Lower bounds from smaller clusters, for charges (−2, +3, −1, −1) of masses (5, 3, 1, 1)

Four point charges move in continuous three-dimensional space, with H = Σ pᵢ²/2mᵢ + Σᵢ<ⱼ qᵢqⱼ/rᵢⱼ and ħ = 1. Particles 1 to 4 have charges −2, +3, −1, −1 and masses 5, 3, 1, 1. E is the bottom of the spectrum, at zero total momentum, with identical particles symmetric in space. Labels such as 12 name groups of particles. Bound E by splitting H.

Bounds are rounded outwards (lower ones down, upper ones up). Gaps, and percentages of them, come from the printed numbers.

If H is split into pieces, E is at least the sum of their ground energies. An attraction −g/r with kinetic energy νk²/2, where the momentum k is conjugate to the separation, has the ground energy −g²/(2ν). An isolated pair has ν = 1/mᵢ + 1/mⱼ:
attracting pairs | g | ν | energy alone
12 | 6 | 8/15 | −33.75
23, 24 | 3 | 4/3 | −3.375

Drop the repulsions (13, 14, 34) and divide each particle's kinetic energy equally among its attractions. Rounded down, the pairs get ν₁₂ = 0.3111; ν₂₃ = ν₂₄ = 10/9, so E ≥ −½[36/0.3111 + 2 × 9/(10/9)] ≥ −65.96. Better, particle 2 gives all to 12. Then ν₁₂ = 8/15; ν₂₃ = ν₂₄ = 1, and E ≥ −½[36/(8/15) + 2 × 9/1] = −42.75.

At zero total momentum p₁ can be eliminated, and any combination Σcₙpₙ with cⱼ − cᵢ = 1 (and c₁ = 0) is conjugate to the separation of i and j. A semidefinite program picks
k₁₂ = p₂ + 0.44p₃ + 0.44p₄, ν₁₂ = 0.529
k₂₃ = −0.03p₂ + 0.97p₃ + 0.04p₄, ν₂₃ = 1.156
k₂₄ = −0.03p₂ + 0.04p₃ + 0.97p₄, ν₂₄ = 1.156
To three decimals, Σνk² is 0.531p₂² + 1.192p₃² + 1.192p₄² + 0.395p₂·p₃ + 0.395p₂·p₄ + 0.384p₃·p₄, and twice the kinetic energy is 0.533p₂² + 1.2p₃² + 1.2p₄² + 0.4p₂·p₃ + 0.4p₂·p₄ + 0.4p₃·p₄. Unrounded, the latter minus the former is positive semidefinite. So E ≥ −½[36/0.529 + 2 × 9/1.156] ≥ −41.82.

A triple can also keep part of a repulsion. Each takes a positive part of the kinetic form, which fixes its three ν (rounded here, with their shares of the isolated values; the rest of each is spent in triples that lack that pair). Its energy is at least inf (hφ)/φ for its Hamiltonian h and any φ > 0 (Barta). Here log φ is a polynomial of 255 terms in compactified distances, and Bernstein expansions verify the infimum. With optimized shares:
123 (and likewise 124): potential −3/r₁₂ − 2.04/r₂₃ + 2/r₁₃, with ν₁₂ = 0.2667 (50%), ν₂₃ = 0.2616 (20%), ν₁₃ = 0.1516 (13%). Its pair 12 alone would have −16.87, and the triple is above −16.926.
234: potential −0.96/r₂₃ − 0.96/r₂₄ + 1/r₃₄, with ν₂₃ = 0.9953 (75%), ν₂₄ = 0.9953 (75%), ν₃₄ = 1.7103 (86%). Its pair 23 alone would have −0.463, and the triple is above −0.478.
So E ≥ −2 × 16.926 − 0.478 ≥ −34.33.

From above, 200 correlated Gaussians give E ≤ −34.22, in ball arithmetic. Relative to that energy:
pieces | E ≥ | gap | seconds
pairs, equal shares | −65.96 | 93% | –
pairs, tuned shares | −42.75 | 25% | –
pairs, mixed momenta | −41.82 | 22% | 0.02
triples | −34.33 | 0.32% | 25
Thus −34.33 ≤ E ≤ −34.22, from the row for triples. Triples close 99% of the gap that pairs leave.

The rest is uncertified. The triples' own trial energies add up to −34.23, so up to about 91% of their gap comes from bounding them, and the rest from the splitting. With the repulsions dropped, the best triples would give about −41.5. In the Gaussian state the repulsion is 2.42 (13, 14) and 0.274 (34), or 35% of the pairs' gap of 7.60. Each triple's mean in that state exceeds its bound. The last column is the loss, relative to |E|, of the best splitting without that triple and its copies.
triple | mean | excess, over all copies | loss without it
123 (×2) | −16.876 | 0.100 | 17%
234 | −0.469 | 0.009 | 1.2%

The relaxations' optimal ⟨1/r⟩, beside the Gaussian state's:
pairs | coupling | pairs' optimum | triples' optimum | Gaussians
12 | −6 | 11.3 | 11 | 11.2
13, 14 | +2 | dropped | 0.62 | 0.605
23, 24 | −3 | 2.60 | 0.63 | 0.609
34 | +1 | dropped | 0.26 | 0.274